Two qubits with ZZ coupling, and one mode with tilted coupling

With Pauli matrices X, Y, Z and an untruncated oscillator a, in units of a's quantum,
H = 0.5(Z₁ + Z₂) − 0.5Z₁Z₂ + a†a + (0.5X₁ + 0.25(Z₁ + X₂) + 0.125Z₂)(a + a†).
Bound the ground energy E from below, by sums of squares and by constraints on the ground state's moments.

Bounds are rounded outwards (lower ones down, upper ones up). Gaps and percentages come from the printed numbers.

H is real. A Ritz state with up to 10 quanta gives E ≤ −1.82012996, which is S ≈ 0.320 below the uncoupled level at −1.500. Dropping the square A†A with A = 0.5X₁ + 0.25(Z₁ + X₂) + 0.125Z₂ + a leaves −0.390625 + 0.5(Z₁ + Z₂) − 0.25X₁X₂ − 0.125(X₁Z₂ + Z₁X₂) − 0.5625Z₁Z₂, so E ≥ −1.9964, a gap of 0.55 S.

Any other squares A†A may be dropped too, if what remains acts on the qubits alone. Letting A combine a, a† and qubit operators of the same symmetry gives −1.8270, closing 96% of that gap. Further terms in A, the best pair first, with the runners-up in brackets:
X₁a and X₁a†: −1.82031, 99.9% closed (in their place, the pair with X₁Z₂a would reach about −1.82121 and that with X₂a −1.82191).

Pruned and rounded, such a certificate is H = R + Σ Qᵢⱼvᵢ†vⱼ, with Q positive semidefinite and given by its lower triangle:
v = (X₁, Z₁, X₂, iY₂, Z₂, iY₁Z₂, iZ₁Y₂, a, a†),
Q = [0.454; 0.044, 0.096; 0.246, 0.014, 0.136; −0.422, 0.034, −0.237, 0.457; 0.04, 0.04, 0.018, −0.007, 0.019; 0.411, −0.034, 0.231, −0.444, 0.007, 0.434; −0.245, 0.02, −0.138, 0.265, −0.004, −0.258, 0.155; 0.375, 0.277, 0.178, −0.149, 0.13, 0.145, −0.087, 0.948; 0.125, −0.027, 0.072, −0.149, −0.005, 0.145, −0.087, 0, 0.052].
Expanding reproduces H's terms with oscillators, here up to adjoints:
X₁a: 0.375 + 0.125 = 0.5
Z₁a: 0.277 − 0.027 = 0.25
X₂a: 0.178 + 0.072 = 0.25
Z₂a: 0.13 − 0.005 = 0.125
a†a: 0.948 + 0.052 = 1
iY₂a: 0.149 − 0.149 = 0
iY₁Z₂a: −0.145 + 0.145 = 0
iZ₁Y₂a: 0.087 − 0.087 = 0
What remains is R = −1.803 − 0.03Z₁ + 0.014X₂ + 0.026Z₂ + 0.024X₁X₂ − 0.012X₁Z₂ + 0.028Y₁Y₂ − 0.02Z₁X₂ − 0.034Z₁Z₂, whose lowest eigenvalue gives E ≥ −1.847. This short version closes 85% of the first gap.

Allowing every A that is linear in the oscillator is the same as minimizing ⟨H⟩ over moments of degree 2 with all ⟨A†A⟩ ≥ 0, and gives −1.82013008. An eigenstate also has ⟨[H, O]⟩ = 0.
A ground state has ⟨O†[H, O]⟩ ≥ 0 as well, since O cannot lower its energy. One case limits the fourth moment:
O = a²: ⟨X₁a†²a + 0.5(Z₁a†²a + X₂a†²a) + 0.25Z₂a†²a + 2a†²a²⟩ ≤ 0.

In the table O runs over the products whose commutator fits the degree, and ⟨Oᵢ†[H, Oⱼ]⟩ is a positive matrix.
constraints | moments | lower bound | gap/S | time
degree 2: squares | 51 | −1.82013008 | 3.8e-7 | 10 ms
and [H, O] | 51 | −1.82013006 | 3.1e-7 | 10 ms
and O†[H, O] | 51 | −1.82013006 | 3.1e-7 | 40 ms
degree 4: squares alone | 125 | −1.82013008 | 3.8e-7 | 30 ms
and O†[H, O] for O = a² | 125 | −1.82013005 | 2.8e-7 | 50 ms
and [H, O] | 125 | −1.82013000 | 1.3e-7 | 60 ms
and O†[H, O] | 125 | −1.82012998* | 6.3e-8 | 0.2 s
*Proved, but the solver was too inaccurate to tell whether these constraints give more.
Squares of degree 4 alone gain nothing, as their quartic terms cannot cancel. The solver's residuals are bounded with the ground state's ‖aᵏψ‖ ≤ 1.125ᵏ, which follows from taking those powers for O. Maximizing ⟨H⟩ under the last row's constraints gives E ≤ −1.8201299 with no trial state.

With ⟨H⟩ held below the Ritz bound, the sixth row encloses these moments of the equal mixture of ground states:
moment | first row's optimum (uncertified) | proved
⟨Z₁⟩ | −0.905 | [−0.9050, −0.9048]
⟨Z₂⟩ | −0.957 | [−0.9572, −0.9571]
⟨Z₁Z₂⟩ | 0.876 | [0.8759, 0.8760]
⟨X₁a⟩ | −0.323 | [−0.3227, −0.3226]
⟨Z₁a⟩ | −0.487 | [−0.4870, −0.4869]
⟨X₂a⟩ | −0.222 | [−0.2218, −0.2217]
⟨Z₂a⟩ | −0.532 | [−0.5324, −0.5323]
⟨a²⟩ | 0.405 | [0.4050, 0.4051]
⟨a†a⟩ | 0.359 | [0.3588, 0.3589]